The critical coupling of a confined well on the line

(a) A particle on the line is kept in |x| < 1, with ∂ψ/∂n = −ψ at |x| = 1. It has H = p² − λv, with ħ = 1 and v = (1 − 2|x|)². Enclose the coupling λ₁ above which it has a negative level.
(b) Enclose the coupling λ₁ above which it has a negative level among odd states. The rest is as in (a).

Bounds are rounded outwards (lower ones down, upper ones up), and β is rounded up. Gaps and percentages come from the rounded numbers as printed.

(a) The lowest state f is even, so work on 0 < x < 1. The wall sets f′(1) = −f(1). Let G invert f ↦ −f″; here Gxⁿ = (n + 3 − xⁿ⁺²)/((n + 1)(n + 2)). Then 1/λ₁ is the top eigenvalue of the positive Birman–Schwinger operator K = Gv. The trace of K is (Gv)(0) = 3/2 − 8/3 + 5/3 = 1/2, so λ₁ ≥ 2.

For f > 0 and g = Kf, −g″ = vf, so Barta's inequality and the Rayleigh quotient of g give inf f/g ≤ λ₁ ≤ ∫vfg/∫vg². Integrals use ∫xⁿ = 1/(n + 1) with the weight.

With f = 1, vf = 1 − 4x + 4x² and g = (1/6)h, where h = 3 − 3x² + 4x³ − 2x⁴.
  (3 − 3x² + 4x³ − 2x⁴)(f/g − 2) = 6x² − 8x³ + 4x⁴ = 4x²(x − 1)² + 2x² ≥ 0
  ∫vfh = 3 − 6 + 3 + 4 − 6 + 4 − 8/7 = 6/7
  ∫vh² = 9 − 18 + 6 + 24 − 171/5 + 14 + 16 − 28 + 20 − 8 + 16/11 = 124/55
So λ₁ ≥ 2 and λ₁ ≤ 6·(6/7)/(124/55) = 495/217 < 2.2812.

By the trace, K's other eigenvalues are at most 1/2 − 217/495 ≤ 0.062 = β. This f has ∫vf² = 1 − 2 + 4/3 = 1/3, and Temple's inequality for K gives λ₁ ≥ (∫vfg − β∫vf²)/(∫vg² − β∫vfg) = (1/7 − 0.062·(1/3))/(31/495 − 0.062·(1/7)) = 42339/18631 > 2.2725.

So 2.2725 ≤ λ₁ ≤ 2.2812, a gap of 0.38% of λ₁ itself. Numerically (uncertified) λ₁ ≈ 2.27525. On the same scale the lower bounds 2.0000, 2.0000 and 2.2725 miss it by 12%, 12% and 0.12%, and the upper by 0.26%.

(b) Writing ψ = xf(|x|) makes f a radial function in 3 dimensions, with ∇²f = f″ + 2f′/x and weight x². Below, x stands for |x|. The wall sets f′(1) = −2f(1). Let G invert f ↦ −∇²f; here Gxⁿ = ((n + 4)/2 − xⁿ⁺²)/((n + 2)(n + 3)). The trace of K is (Gv)(0) = 1/3 − 5/6 + 3/5 = 1/10, so λ₁ ≥ 10.

For f > 0 and g = Kf, −∇²g = vf, so Barta's inequality and the Rayleigh quotient of g give inf f/g ≤ λ₁ ≤ ∫vfg/∫vg². Integrals use ∫xⁿ = 1/(n + 3) with the weight.

With f = 1, vf = 1 − 4x + 4x² and g = (1/30)h, where h = 3 − 5x² + 10x³ − 6x⁴.
  (3 − 5x² + 10x³ − 6x⁴)(f/g − 10) = 50x² − 100x³ + 60x⁴ = 50x²(x − 1)² + 10x⁴ ≥ 0
  ∫vfh = 1 − 3 + 7/5 + 5 − 66/7 + 8 − 8/3 = 32/105
  ∫vh² = 3 − 9 + 6/5 + 30 − 53 + 23 + 172/3 − 116 + 1156/11 − 52 + 144/13 = 1504/2145
So λ₁ ≥ 10 and λ₁ ≤ 30·(32/105)/(1504/2145) = 4290/329 < 13.040.

By the trace, K's other eigenvalues are at most 1/10 − 329/4290 ≤ 0.024 = β. This f has ∫vf² = 1/3 − 1 + 4/5 = 2/15, and Temple's inequality for K gives λ₁ ≥ (∫vfg − β∫vf²)/(∫vg² − β∫vfg) = (16/1575 − 0.024·(2/15))/(376/482625 − 0.024·(16/1575)) > 13.000.

So 13.000 ≤ λ₁ ≤ 13.040, a gap of 0.31% of λ₁ itself. Numerically (uncertified) λ₁ ≈ 13.0308. On the same scale the lower bounds 10.000, 10.000 and 13.000 miss it by 23%, 23% and 0.24%, and the upper by 0.071%.